A gap from dropping squares of the density: 7 electrons in 6 orbitals of the radical [CH2]N1CC1

The radical C₃H₆N (SMILES [CH2]N1CC1, with its heavy atoms numbered from the left). Bond lengths in Å: C1–H5, C1–H6 1.07. We keep 7 electrons in 6 delocalized ROHF/6-31G* orbitals of the doublet, named by their main parts, and freeze the other 24. Filled in the mean field: 1 = σ(C1–H5) + σ(C1–H6), 2 = σ(C1–H5) − σ(C1–H6), 3 = sp(N). Half filled: 4 = p(C1). Empty: 5 = σ*(C1–H5) + σ*(C1–H6), 6 = σ*(C1–H5) − σ*(C1–H6).
H = Σ h_pq E_pq + ½ Σ (pq|rs) (E_pq E_rs − δ_qr E_ps), where E_pq = a†_p↑ a_q↑ + a†_p↓ a_q↓. It is defined by these rounded integrals, in millihartree, with h_pq = h_qp and (pq|rs) = (qp|rs) = (rs|pq). Any others are small, and are set to zero.
h11 = −3298, h22 = −3032, h33 = −2657, h44 = −2686, h55 = −2259, h66 = −2247, h13 = 19, h14 = 12, h15 = −370, h26 = −338, h34 = 188, h35 = −10, h45 = 45
(11|11) = 591, (11|22) = 538, (11|33) = 278, (11|44) = 464, (11|55) = 548, (11|66) = 524, (22|22) = 536, (22|33) = 288, (22|44) = 437, (22|55) = 508, (22|66) = 530, (33|33) = 670, (33|44) = 355, (33|55) = 266, (33|66) = 304, (44|44) = 509, (44|55) = 430, (44|66) = 457, (55|55) = 544, (55|66) = 510, (66|66) = 564
(12|12) = 154, (13|13) = 5, (14|14) = 58, (15|15) = 110, (16|16) = 51, (23|23) = 3, (24|24) = 19, (25|25) = 74, (26|26) = 115, (34|34) = 62, (35|35) = 3, (36|36) = 4, (45|45) = 32, (46|46) = 19, (56|56) = 112
(11|13) = −11, (11|14) = −13, (11|15) = 88, (11|26) = 39, (11|34) = −67, (11|35) = 4, (11|45) = −4, (22|13) = −11, (22|14) = −8, (22|15) = 39, (22|26) = 40, (22|34) = −58, (22|35) = 5, (33|13) = 15, (33|14) = −3, (33|15) = 32, (33|26) = 55, (33|34) = 102, (33|35) = −8, (33|45) = −17, (44|13) = −13, (44|14) = 28, (44|15) = 96, (44|26) = 95, (44|34) = −61, (44|35) = −1, (44|45) = 4, (55|13) = −9, (55|14) = −19, (55|15) = 62, (55|26) = 13, (55|34) = −59, (55|35) = 6, (55|45) = −5, (66|13) = −12, (66|14) = −2, (66|15) = 48, (66|26) = 66, (66|34) = −62, (66|35) = 4, (66|45) = 1
(12|16) = −23, (12|23) = −8, (12|24) = −5, (12|25) = −63, (12|36) = −5, (12|46) = 24, (12|56) = 118, (13|14) = −15, (13|15) = −1, (13|26) = −3, (13|34) = 9, (13|35) = 2, (13|45) = −10, (14|15) = 1, (14|26) = 15, (14|34) = −10, (14|35) = −9, (14|45) = 34, (15|26) = 81, (15|34) = −22, (15|45) = −14, (16|23) = −1, (16|24) = 10, (16|25) = 53, (16|36) = −4, (16|46) = −2, (16|56) = −37, (23|24) = −6, (23|25) = 2, (23|36) = 2, (23|46) = −6, (23|56) = −5, (24|25) = 6, (24|36) = −5, (24|46) = 12, (24|56) = −8, (25|46) = −12, (25|56) = −69, (26|34) = −20, (26|35) = −1, (26|45) = −10, (34|35) = −3, (34|45) = −5, (35|45) = −7, (36|46) = −6, (36|56) = −2, (46|56) = 18

The aim is a proved window on the lowest doublet level of one symmetry, with a gap that comes from an operator below H whose levels can be written down. The exact low levels and their states were computed first, by diagonalization. No proof relies on them, but they were used to pose the problem, and help to choose the symmetry, where to start, which bounds to try or keep and when to stop. A ket such as |2u2d0u⟩ is the normalized, spin-adapted configuration with those occupations n1, n2, …, where u and d are single electrons that raise and lower the running spin by ½ (Condon–Shortley phases, creators in orbital order). Numbers are shown rounded, so 0.00 need not be exactly zero, and bounds are rounded outwards. Any number whose inputs aren't all shown comes from unrounded values, and a list of the lowest or largest may stop within a tie.

Setting up
Every term of H conserves the parity of n2 + n6. E₁ ≤ E₂ ≤ … are the levels of H on the 108 doublet configurations of 7 electrons with n2 + n6 even.
Measure energies from ⟨222u00|H|222u00⟩ = −12398. The mean field of |222u00⟩, F_pq = h_pq + Σ_r n_r [(pq|rr) − ½(pr|rq)], has F11 = −799, F22 = −573.5, F33 = −539, F44 = −58.5, F55 = 612, F66 = 746.5, F14 = −13 and F34 = 30.5, with the rest at most 1 in size.
The lowest diagonal energies:
  |222u00⟩ at 0
  ⟨22u200|H|22u200⟩ = F44 − F33 + ½(44|44) − (33|44) + ½(34|34) = −58.5 + 539 + ½·509 − 355 + ½·62 = 411 (sp(N) → p(C1))
  ⟨2220u0|H|2220u0⟩ = F55 − F44 + ½(44|44) − (44|55) + ½(45|45) = 612 + 58.5 + ½·509 − 430 + ½·32 = 511
  |u22200⟩ at 560

A trial state for E₁
Let ψ be the normalized lowest state in a trial space of selected configurations, with the mean μ (an upper bound), the residual r = (H − μ)ψ and the variance σ² = |r|². Select |222u00⟩. Then μ = 0.0 and σ² = 58100. Adding a configuration f, with residual r and Δ = H_ff − μ, should lower μ by the second-order gain √(Δ²/4 + r²) − Δ/2 ≈ r²/Δ. Each addition cancels its share of σ², but brings new residuals.
Candidates to add:
  |202u20⟩: r = 74, Δ = 1567, gain 3.5, share 9%
  |202u02⟩: r = 115, Δ = 1850, gain 7.1, share 23%
  |u22du0⟩: r = 36, Δ = 1005, gain 1.3, share 2%
  |ud2uud⟩: r = −116, Δ = 2057, gain 6.5, share 23%
  |ud2udu⟩: r = 67, Δ = 1990, gain 2.3, share 8%
  |022u20⟩: r = 110, Δ = 1985, gain 6.1, share 21%
  |022u02⟩: r = 51, Δ = 2252, gain 1.2, share 4%
Add all but |u22du0⟩ and |022u02⟩, the best five of these for μ. Then μ = −27.16 and σ² = 8480. If the first level is E and the second is at least β > μ, then ⟨(H − E)(H − β)⟩ ≥ 0 gives Temple's bound E ≥ μ − σ²/(β − μ), whose last term is the loss.

Dropping every square
For any occupations ν, put ρ_pp = n_p − ν_p and, for p < q, ρ_pq = E_pq + E_qp. With a and b running over these pairs, H = c + Σ u_a ρ_a + W, where W = ½ Σ (a|b) ρ_a ρ_b and u_pq = h_pq + Σ_r [ν_r (pq|rr) − ½(pr|rq)]. Any part of W with a positive definite matrix is a sum of squares and can be dropped, as in Onsager's argument.
Take ν from |222u00⟩, so that u_pq = F_pq + ½ Σ_r (ν_r − 1)(pr|rq):
  u11 = −799 + ½(591 + 154 + 5 − 110 − 51) = −504.5
  u22 = −573.5 + ½(154 + 536 + 3 − 74 − 115) = −321.5
  u33 = −539 + ½(5 + 3 + 670 − 3 − 4) = −203.5
  u44 = −58.5 + ½(58 + 19 + 62 − 32 − 19) = −14.5
  u55 = 612 + ½(110 + 74 + 3 − 544 − 112) = 377.5
  u66 = 746.5 + ½(51 + 115 + 4 − 112 − 564) = 493.5
  u34 = 30.5 + ½(−15 − 6 + 102 + 7 + 6) = 77.5
  u13 = 1, u14 = −9.5, u15 = 1, u26 = 11, u35 = −5, u45 = −3.5
There W has the mean ½ Σ (pq|pq)⟨ρ_pq²⟩ = ½·58 + 110 + 51 + ½·19 + 74 + 115 + ½·62 + 3 + 4 + ½·32 + ½·19 = 452, so c = −452. The rounded matrix (a|b) is positive definite, by an exact check, once 0.5 is added to each (pq|pq) with p < q. As ρ_pq² ≤ 4, this shows that W ≥ −½·0.5·4·15 = −15. That leaves the one-electron operator 1606.5 + Σ u_pq E_pq. Rotating the orbitals within each symmetry to diagonalize u turns its diagonal into −504.7, −321.6, −231.2, 13.3, 377.6 and 493.6. The lowest fillings in this sector:
  222100, one doublet: 1606.5 − 2·504.7 − 2·321.65 − 2·231.2 + 13.3 = −495.3
  221200, one doublet: −495.3 + 231.2 + 13.3 = −250.8
  222010, one doublet: −495.3 − 13.3 + 377.6 = −131.0
So E₁ ≥ −496 and E₂ ≥ −251. With β = −251, which isn't above μ, there's no bound yet.

Keeping the Coulomb terms
For a diagonal bound, keep back C = ½κ Σ (pp|qq) ρ_pp ρ_qq − ½η Σ ρ_pp² from W, and borrow ½ε ρ_pq² for each p < q, with ε large enough that the rest is positive definite given Σ ρ_pp = 0. Since ρ_pq is at most m = 2 − |n_p + n_q − 2| in size, H is at least the diagonal B = c + Σ u_pp ρ_pp + C − Σ |u_pq| m − ½ε Σ m². Scan 21 pairs of κ and η. With β for level 2 of B, these rows have the best pair and some others:
  κ = 0 and η = 0: ε = 0.5, β = −385
  κ = 0.5 and η = 0: ε = 76, β = −1362
  κ = 0.8 and η = 0: ε = 429, β = −8636
  κ = 1 and η = 5: ε = 4805, β = −107037
  κ = 1 and η = 10: ε = 2366, β = −52169.5
  κ = 1 and η = 20: ε = 1147, β = −24762
  κ = 1 and η = 40: ε = 539, β = −11122
With κ = 0 and η = 0, an exact check allows ε = 0.5, and B is lowest in this sector for these occupations:
  222100, one doublet: −452 + 0 + 0 − 124.5 − 7.25 = −583.75
  221200, one doublet: −452 + 189 + 0 − 114.5 − 7.25 = −384.75
  222010, one doublet: −452 + 392 + 0 − 205.5 − 7.25 = −272.75
So E₁ ≥ −584 and E₂ ≥ −385. With β = −385, which isn't above μ, there's no bound yet.

Giving the squares back to the lowest configurations
On |222u00⟩, |22u200⟩, |2220u0⟩, |22uud0⟩, |22udu0⟩, |u22200⟩ and |2202u0⟩, B is −584, −385, −273, −84, −84, −20 and 122, whereas H_ff is 0, 411, 511, 890.5, 979.5, 560 and 1793. On the rest, B ≥ 231. Of five such sets of lowest configurations that were tried, this one best combines a wide gap with a small matrix.
Let i and j run over a model space, and on the span of the other configurations let H be at least a diagonal matrix with entries b_f > e. Completing the square in their amplitudes folds them into the effective Hamiltonian M_ij = H_ij − Σ_f H_if H_fj/(b_f − e) (Löwdin's partitioning). As H − e has no more negative eigenvalues than M − e, and M falls as e rises, level k is at least the lesser of e and M's k-th eigenvalue.
Fold into |222u00⟩, |22u200⟩, |2220u0⟩, |22uud0⟩, |22udu0⟩, |u22200⟩ and |2202u0⟩, with b_f = B_f and e = 220. This e is a round value near the best one, which was found numerically. The largest terms:
  |2u2u0d⟩: couplings −7.3, −17, 12, 3.5, −0.87, −11, 0; H_ff = 972, b_f − e = 11
  |2u2d0u⟩: couplings 13, −18, −4.2, −0.87, 4.5, 28, 0; H_ff = 876, b_f − e = 11
  |2u20ud⟩: couplings 12, 0, 93, 3, 29, 0, 0; H_ff = 1511.5, b_f − e = 322
  |202u02⟩: couplings 115, 0, 0, 0, 0, 0, 0; H_ff = 1850, b_f − e = 826
  |u22ud0⟩: couplings −21, −15, 17, 13, 0, 9.8, 0; H_ff = 1031, b_f − e = 69
  |u22du0⟩: couplings 36, −23, −55, 0, −7, −4.2, −13; H_ff = 1005, b_f − e = 69
  |u2u2d0⟩: couplings −16, −60, 0, 15, −12, −3.7, 0; H_ff = 1429.5, b_f − e = 265
Then:
  M11 = 0 − 36²/69 − 115²/826 − 116²/880 − … = −115
  M22 = 411 − 18²/11 − 17²/11 − 60²/265 − … = 255
  M33 = 511 − 55²/69 − 93²/322 − 12²/11 − … = 378
  M44 = 890.5 − 115²/1326 − 66²/507 − 95²/1387 − … = 840
  M13 = −1 + 36·55/69 + 7.3·12/11 + 21·17/69 + … = 45
M's lower triangle:
  |222u00⟩: −115
  |22u200⟩: 3, 255.3
  |2220u0⟩: 45, 5, 378.5
  |22uud0⟩: 12, 30, −1, 840
  |22udu0⟩: −8, −13, −4, −23, 927
  |u22200⟩: −36, 35, −23, 5, −29, 435
  |2202u0⟩: 6, 1, 51, −7, −217, −4, 1738
Its lowest eigenvalues are −121, 247, 373, 450 and 828. So E₂ ≥ 220. With β = 220, E₁ ≥ −27.16 − 8480/247 = −61.5.
Keeping squares within bonds was also tried, and gives β = −364 (computed), so it isn't used.

Improving the trial state for E₁
Candidates to add:
  |2u2d0u⟩: r = 0.993·13 + 0.037·100 − 0.045·49 + 0.064·31 + … = 14.7, Δ = 903, gain 0.24, share 3%
  |2ud20u⟩: r = −0.993·17.68 + 0.064·5.7 + 0.037·1.4 = −17.1, Δ = 1295, gain 0.23, share 3%
  |u22ud0⟩: r = −0.993·21 + 0.045·77 − 0.065·52 − 0.057·53 + … = −23.78, Δ = 1058, gain 0.53, share 7%
  |u22du0⟩: r = 0.993·36 − 0.037·54 + 0.045·45 + 0.057·18 + … = 37.4, Δ = 1032, gain 1.35, share 16%
  |u2d2u0⟩: r = −0.993·21.9 + 0.065·4.9 − 0.037·2.8 + 0.057·1.4 = −21.5, Δ = 1354, gain 0.34, share 5%
  |ud220u⟩: r = 0.993·17.7 + 0.064·23 − 0.065·22 − 0.037·3.5 = 17.5, Δ = 1648, gain 0.19, share 4%
  |uu2udd⟩: r = −0.993·40 + 0.064·115 + 0.057·115 + 0.065·56 + … = −23.5, Δ = 1901, gain 0.29, share 7%
  |022u02⟩: r = 0.993·51 + 0.065·158 − 0.064·154 − 0.057·112 + … = 48, Δ = 2279, gain 1.0, share 27%
  |002u22⟩: r = −0.065·116 − 0.064·110 − 0.057·115 − 0.037·67 + … = −25.9, Δ = 3644, gain 0.18, share 8%
Add all but |2u2d0u⟩, |2ud20u⟩ and |ud220u⟩, the best six of these for the window. Then μ = −31.0 and σ² = 2850. So E₁ ≥ −31.03 − 2855/251 = −42.5. Choosing by gain gives μ = −31.2, σ² = 3300, E₁ ≥ −44.4. From here, aim for a window of at most 10 on E₁.
The largest |r| are 19 on |2u2d0u⟩, 19 on |uu2ddu⟩ and 18 on |2ud20u⟩. Totals above each cut:
  above 10: 10 configurations, gain 1.8, share 84%
  above 5: 18 configurations, gain 1.9, share 94%
Add all above 10, which takes the trial space from 12 to 22 configurations. Then μ = −32.81 and σ² = 674. So E₁ ≥ −32.814 − 674/252.8 = −35.49.

Result
So E₁ lies in [−35.49, −32.81], a window of 2.68. Diagonalization gives E₁ = −33.176 and E₂ = 371 (computed).
Temple's loss with each β, for the states with σ² = 8480 and 674:
  no squares kept, β = −251: no bound
  Coulomb terms, β = −385: no bound
  folding, β = 220: 34 and 2.7
  the exact E₂, β = 371: 21 and 1.7